Ground-state bootstrap of two planar rotors with antiferromagnetic coupling

The angles φⱼ have period 2π, and nⱼ = −i ∂/∂φⱼ has no cut-off. H = n₁² + n₂² + V, with
  V = 4 cos φ₁ + 4 cos φ₂ + 4 cos(φ₁ − φ₂) + cos 3φ₁ + cos 3φ₂.
Bound the ground energy E₀ on both sides.

Bounds, including derived ones, are rounded outwards (lower ones down, upper ones up). Gaps and growth factors come from the printed numbers.

The ground state is invariant under (φ₁, φ₂) → (−φ₁, −φ₂) and (φ₁, φ₂) → (φ₂, φ₁). For an angle θ, write i[H, θ] = 2κm with [θ, m] = i, and V′ = i[m, V]. The stationarity of m sin tθ is the recursion 2κt⟨m cos tθ m⟩ = ⟨V′ sin tθ⟩ − ½κt³⟨cos tθ⟩. For instance, at t = 1:
  θ = 3φ₁: κ = 9, m = (1/3)n₁, V′ = (−4 sin φ₁ − 4 sin(φ₁ − φ₂) − 3 sin 3φ₁)/3
    ⟨m cos θ m⟩ = (−3 − 4⟨cos 2φ₁⟩ − 27⟨cos 3φ₁⟩ − 4⟨cos(2φ₁ + φ₂)⟩ + 4⟨cos 4φ₁⟩ + 4⟨cos(4φ₁ − φ₂)⟩ + 3⟨cos 6φ₁⟩)/108
  θ = φ₁: κ = 1, m = n₁, V′ = −4 sin φ₁ − 4 sin(φ₁ − φ₂) − 3 sin 3φ₁
    ⟨m cos θ m⟩ = −1 − 0.25⟨cos φ₁⟩ − ⟨cos φ₂⟩ + 0.25⟨cos 2φ₁⟩ + ⟨cos(2φ₁ − φ₂)⟩ + 0.75⟨cos 4φ₁⟩
  θ = φ₁ − φ₂: κ = 2, m = 0.5n₁ − 0.5n₂, V′ = −2 sin φ₁ + 2 sin φ₂ − 4 sin(φ₁ − φ₂) − 1.5 sin 3φ₁ + 1.5 sin 3φ₂
    ⟨m cos θ m⟩ = (−8 − 4⟨cos φ₁⟩ − 4⟨cos φ₂⟩ − 4⟨cos(φ₁ − φ₂)⟩ − 3⟨cos(2φ₁ + φ₂)⟩ + 4⟨cos(2φ₁ − φ₂)⟩ − 3⟨cos(φ₁ + 2φ₂)⟩ + 4⟨cos(φ₁ − 2φ₂)⟩ + 8⟨cos(2φ₁ − 2φ₂)⟩ + 3⟨cos(4φ₁ − φ₂)⟩ + 3⟨cos(φ₁ − 4φ₂)⟩)/16

For a real periodic F, H is the local energy ε = (H exp F)/exp F plus a positive form in the operators ∂ⱼ − ∂ⱼF. Take
  F = −0.97 cos φ₁ − 0.97 cos φ₂ − 0.74 cos(φ₁ − φ₂) − 0.09 cos 3φ₁ − 0.09 cos 3φ₂
  ∂₁F = 0.97 sin φ₁ + 0.74 sin(φ₁ − φ₂) + 0.27 sin 3φ₁
  ∂₂F = 0.97 sin φ₂ − 0.74 sin(φ₁ − φ₂) + 0.27 sin 3φ₂
  ε = −1.5614 + 2.3122 cos φ₁ + 2.3122 cos φ₂ + 0.20855 cos 2φ₁ + 2.52 cos(φ₁ − φ₂) + 0.20855 cos 2φ₂ + 0.19 cos 3φ₁ − 0.1998 cos(2φ₁ + φ₂) + 0.7178 cos(2φ₁ − φ₂) − 0.1998 cos(φ₁ + 2φ₂) + 0.7178 cos(φ₁ − 2φ₂) + 0.19 cos 3φ₂ + 0.2619 cos 4φ₁ + 0.5476 cos(2φ₁ − 2φ₂) + 0.2619 cos 4φ₂ + 0.1998 cos(4φ₁ − φ₂) + 0.1998 cos(φ₁ − 4φ₂) + 0.03645 cos 6φ₁ + 0.03645 cos 6φ₂
A sum of squares proves ε ≥ −4.07, so E₀ ≥ −4.07.

At level L, an operator O combines products of up to L of V's exponentials, and of up to L − 1 with one nⱼ. Every state has ⟨O†O⟩ ≥ 0, and the ground state is stationary and has ⟨O†[H, O]⟩ ≥ 0 too. The least and greatest ⟨H⟩ that they allow bound E₀, by exactly checked semidefinite duals. The gap is from the lower bound to the best trial energy, relative to the zero-point energy, E₀ − min V ≈ 2.70.

L | operators | lower, from ⟨O†O⟩ alone | lower | upper | gap | seconds
1 | 13 | −4.62 | −4.24 | none | 0.19 | 0.2
2 | 73 | −3.7294 | −3.7230 | −3.00 | 5.6×10⁻⁴ | 2

Trial states give E₀ ≤ −3.34 (a product state) and E₀ ≤ −3.7215 (all |nⱼ| ≤ 15). With constraints left out at level 2:

restriction | lower | distance from the best trial energy grows by
only multiples of one term's angle | −3.740 | ×12
⟨O†[H, O]⟩ ≥ 0 only at level 1, stationarity kept | −3.7266 | ×3.4
no product of two exponentials | −3.86 | ×92
no new operator uses φ₁ or φ₂ | −3.776 | ×36
no new operator uses φ₁ − φ₂ | −3.732 | ×7.0

The constraints bound other means too. The last two columns are uncertified.

mean of | certified at level 2, with ⟨H⟩ ≤ the trial energy | an optimum of ⟨O†O⟩ ≥ 0 at level 1 | product state
cos(φ₁ − φ₂) | [−0.054, −0.022] | −0.25 | 0.077
cos φ₁ | [−0.531, −0.512] | −0.51 | −0.56
cos 3φ₁ | [−0.0760, −0.0691] | −0.20 | −0.045
n₁² | [0.366, 0.377] | 0.45 | 0.46
n₁n₂ | [0.004, 0.027] | −0.037 | 0 within 10⁻⁴

O = −sin φ₁ + sin φ₂ + 0.3 sin(φ₁ − φ₂) has zero mean, ⟨O[H, O]⟩ ≤ 1.433 and ⟨O²⟩ ≥ 1.809, so E₁ − E₀ ≤ 0.793 (diagonalization gives 0.629). The harmonic approximation min V + ½Σω, with min V ≈ −6.421 and ω ≈ 4.06, 5.38, gives −1.701, which is provably too high.